Positive operators on three qubits: is (A + B)² ≥ A²?

X, Y, Z are Pauli matrices, and a string is a product of them. Show that A and B are nonnegative, and decide whether (A + B)² ≥ A², as it would be for numbers.
  (a) A = 8 + 3Z₂ − 3X₂X₃ − 4Z₂X₃; B = 8 − 3Z₁X₂ − Y₁Y₂ + 4Z₃
  (b) A = 7 − 4Z₂ + 2X₂X₃ − Z₂X₃; B = 9 + 4Z₁X₂ + 2Y₁Y₂ − 3Z₃
  (c) A = 6 − Z₂ − X₂X₃ − 4Z₂X₃; B = 10 − 4Z₁X₂ − 4Y₁Y₂ + 2Z₃

Bounds are rounded outwards (lower ones down, upper ones up).

(a) A sum Σ aP of mutually anticommuting strings squares to Σ a², so it is at least −√(Σ a²). Splitting the terms into such groups,
  −3X₂X₃ − 4Z₂X₃ ≥ −√(9 + 16) = −5
  3Z₂ ≥ −3
and A ≥ 0. Likewise
  −3Z₁X₂ − Y₁Y₂ + 4Z₃ ≥ −8 (term by term)
and B ≥ 0. If A and B commuted, that would settle it. But AB − BA = −18iZ₁Y₂ + 6iY₁X₂ + 6iY₁Z₂X₃ + 24iX₂Y₃ + 24iZ₁Y₂X₃ − 8iY₁X₂X₃ + 32iZ₂Y₃.

Anticommuting pairs drop out of the symmetric product: AB + BA = 128 + 24Z₂Z₃ + 48Z₂ + 18Z₁X₃ − 48X₂X₃ − 64Z₂X₃ − 48Z₁X₂ − 16Y₁Y₂ + 64Z₃, and B² = 90 + 6X₁Z₂ − 24Z₁X₂Z₃ − 48Z₁X₂ − 8Y₁Y₂Z₃ − 16Y₁Y₂ + 64Z₃. The question is whether M = (A + B)² − A² = AB + BA + B² = 218 + 2H is nonnegative, where H = 12Z₂Z₃ + 24Z₂ + 9Z₁X₃ − 24X₂X₃ − 32Z₂X₃ − 48Z₁X₂ − 16Y₁Y₂ + 64Z₃ + 3X₁Z₂ − 12Z₁X₂Z₃ − 4Y₁Y₂Z₃.

Take the state (unnormalized, with Z = 1 on ↑):
  |↑↑↑⟩ + 5|↑↑↓⟩ − |↑↓↑⟩ + 6|↑↓↓⟩ + 5|↓↑↓⟩ + 2|↓↓↑⟩ − 7|↓↓↓⟩ on sites 1, 2 and 3, with ⟨Z₂⟩ = −13/47, ⟨Z₃⟩ = −43/47, ⟨X₁Z₂⟩ = 46/47, ⟨Y₁Y₂⟩ = 42/47, ⟨Z₁X₂⟩ = 128/141, ⟨Z₁X₃⟩ = 26/141, ⟨X₂X₃⟩ = 22/141, ⟨Z₂X₃⟩ = 50/141, ⟨Z₂Z₃⟩ = 31/141, ⟨Y₁Y₂Z₃⟩ = −134/141, ⟨Z₁X₂Z₃⟩ = −44/47
This gives ⟨H⟩ = 12·(31/141) + 24·(−13/47) + 9·(26/141) − 24·(22/141) − 32·(50/141) − 48·(128/141) − 16·(42/47) + 64·(−43/47) + 3·(46/47) − 12·(−44/47) − 4·(−134/141) ≤ −115.8865. Then ⟨M⟩ ≤ 218 + 2·(−115.8865) = −13.773, so the inequality is false. M's least eigenvalue (uncertified) is about −15.446.

(b) Grouping the terms,
  −4Z₂ + 2X₂X₃ ≥ −√(16 + 4) = −2√5
  −Z₂X₃ ≥ −1
and A ≥ 6 − 2√5 ≥ 1.52. Likewise
  4Z₁X₂ + 2Y₁Y₂ − 3Z₃ ≥ −9 (term by term)
and B ≥ 0. But AB − BA = −32iZ₁Y₂ + 16iY₁X₂ + 8iY₁Z₂X₃ + 12iX₂Y₃ − 8iZ₁Y₂X₃ + 4iY₁X₂X₃ − 6iZ₂Y₃.

Now AB + BA = 126 + 24Z₂Z₃ − 72Z₂ + 16Z₁X₃ + 36X₂X₃ − 18Z₂X₃ + 56Z₁X₂ + 28Y₁Y₂ − 42Z₃, and B² = 110 + 16X₁Z₂ − 24Z₁X₂Z₃ + 72Z₁X₂ − 12Y₁Y₂Z₃ + 36Y₁Y₂ − 54Z₃. The question is whether M = AB + BA + B² = 236 + 2H is nonnegative, where H = 12Z₂Z₃ − 36Z₂ + 8Z₁X₃ + 18X₂X₃ − 9Z₂X₃ + 64Z₁X₂ + 32Y₁Y₂ − 48Z₃ + 8X₁Z₂ − 12Z₁X₂Z₃ − 6Y₁Y₂Z₃.

Take the state:
  7|↑↑↑⟩ + |↑↑↓⟩ − 5|↑↓↑⟩ − |↑↓↓⟩ + 7|↓↑↑⟩ + 5|↓↓↑⟩ on sites 1, 2 and 3, with ⟨Z₂⟩ = ⟨Z₂Z₃⟩ = 8/25, ⟨Z₃⟩ = 73/75, ⟨X₁Z₂⟩ = 74/75, ⟨Y₁Y₂⟩ = ⟨Y₁Y₂Z₃⟩ = −14/15, ⟨Z₁X₂⟩ = −71/75, ⟨Z₁X₃⟩ = 4/25, ⟨X₂X₃⟩ = −4/25, ⟨Z₂X₃⟩ = 2/75, ⟨Z₁X₂Z₃⟩ = −23/25
This gives ⟨H⟩ = 12·(8/25) − 36·(8/25) + 8·(4/25) + 18·(−4/25) − 9·(2/75) + 64·(−71/75) + 32·(−14/15) − 48·(73/75) + 8·(74/75) − 12·(−23/25) − 6·(−14/15) = −122.16. Then ⟨M⟩ = 236 + 2·(−122.16) = −8.32, so the inequality is false. M's least eigenvalue is about −9.614.

(c) Grouping the terms,
  −X₂X₃ − 4Z₂X₃ ≥ −√(1 + 16) = −√17
  −Z₂ ≥ −1
and A ≥ 5 − √17 ≥ 0.87. Likewise
  −4Z₁X₂ − 4Y₁Y₂ + 2Z₃ ≥ −10 (term by term)
and B ≥ 0. But AB − BA = 8iZ₁Y₂ − 8iY₁X₂ + 8iY₁Z₂X₃ + 4iX₂Y₃ + 32iZ₁Y₂X₃ − 32iY₁X₂X₃ + 16iZ₂Y₃.

Now AB + BA = 120 − 4Z₂Z₃ − 20Z₂ + 8Z₁X₃ − 20X₂X₃ − 80Z₂X₃ − 48Z₁X₂ − 48Y₁Y₂ + 24Z₃, and B² = 136 + 32X₁Z₂ − 16Z₁X₂Z₃ − 80Z₁X₂ − 16Y₁Y₂Z₃ − 80Y₁Y₂ + 40Z₃. The question is whether M = AB + BA + B² = 256 + 4H is nonnegative, where H = −Z₂Z₃ − 5Z₂ + 2Z₁X₃ − 5X₂X₃ − 20Z₂X₃ − 32Z₁X₂ − 32Y₁Y₂ + 16Z₃ + 8X₁Z₂ − 4Z₁X₂Z₃ − 4Y₁Y₂Z₃.

Take the state:
  2|↑↑↑⟩ + 7|↑↑↓⟩ + 6|↑↓↓⟩ + |↓↑↑⟩ + 7|↓↑↓⟩ − 6|↓↓↓⟩ on sites 1, 2 and 3, with ⟨Z₂⟩ = 31/175, ⟨Z₃⟩ = −33/35, ⟨X₁Z₂⟩ = 174/175, ⟨Y₁Y₂⟩ = ⟨Z₁X₂⟩ = 24/25, ⟨Z₁X₃⟩ = 2/25, ⟨X₂X₃⟩ = 12/175, ⟨Z₂X₃⟩ = 6/25, ⟨Z₂Z₃⟩ = −3/25, ⟨Y₁Y₂Z₃⟩ = ⟨Z₁X₂Z₃⟩ = −24/25
This gives ⟨H⟩ = 3/25 − 5·(31/175) + 2·(2/25) − 5·(12/175) − 20·(6/25) − 32·(24/25) − 32·(24/25) + 16·(−33/35) + 8·(174/175) − 4·(−24/25) − 4·(−24/25) = −66.64. Then ⟨M⟩ = 256 + 4·(−66.64) = −10.56, so the inequality is false. M's least eigenvalue is about −11.413.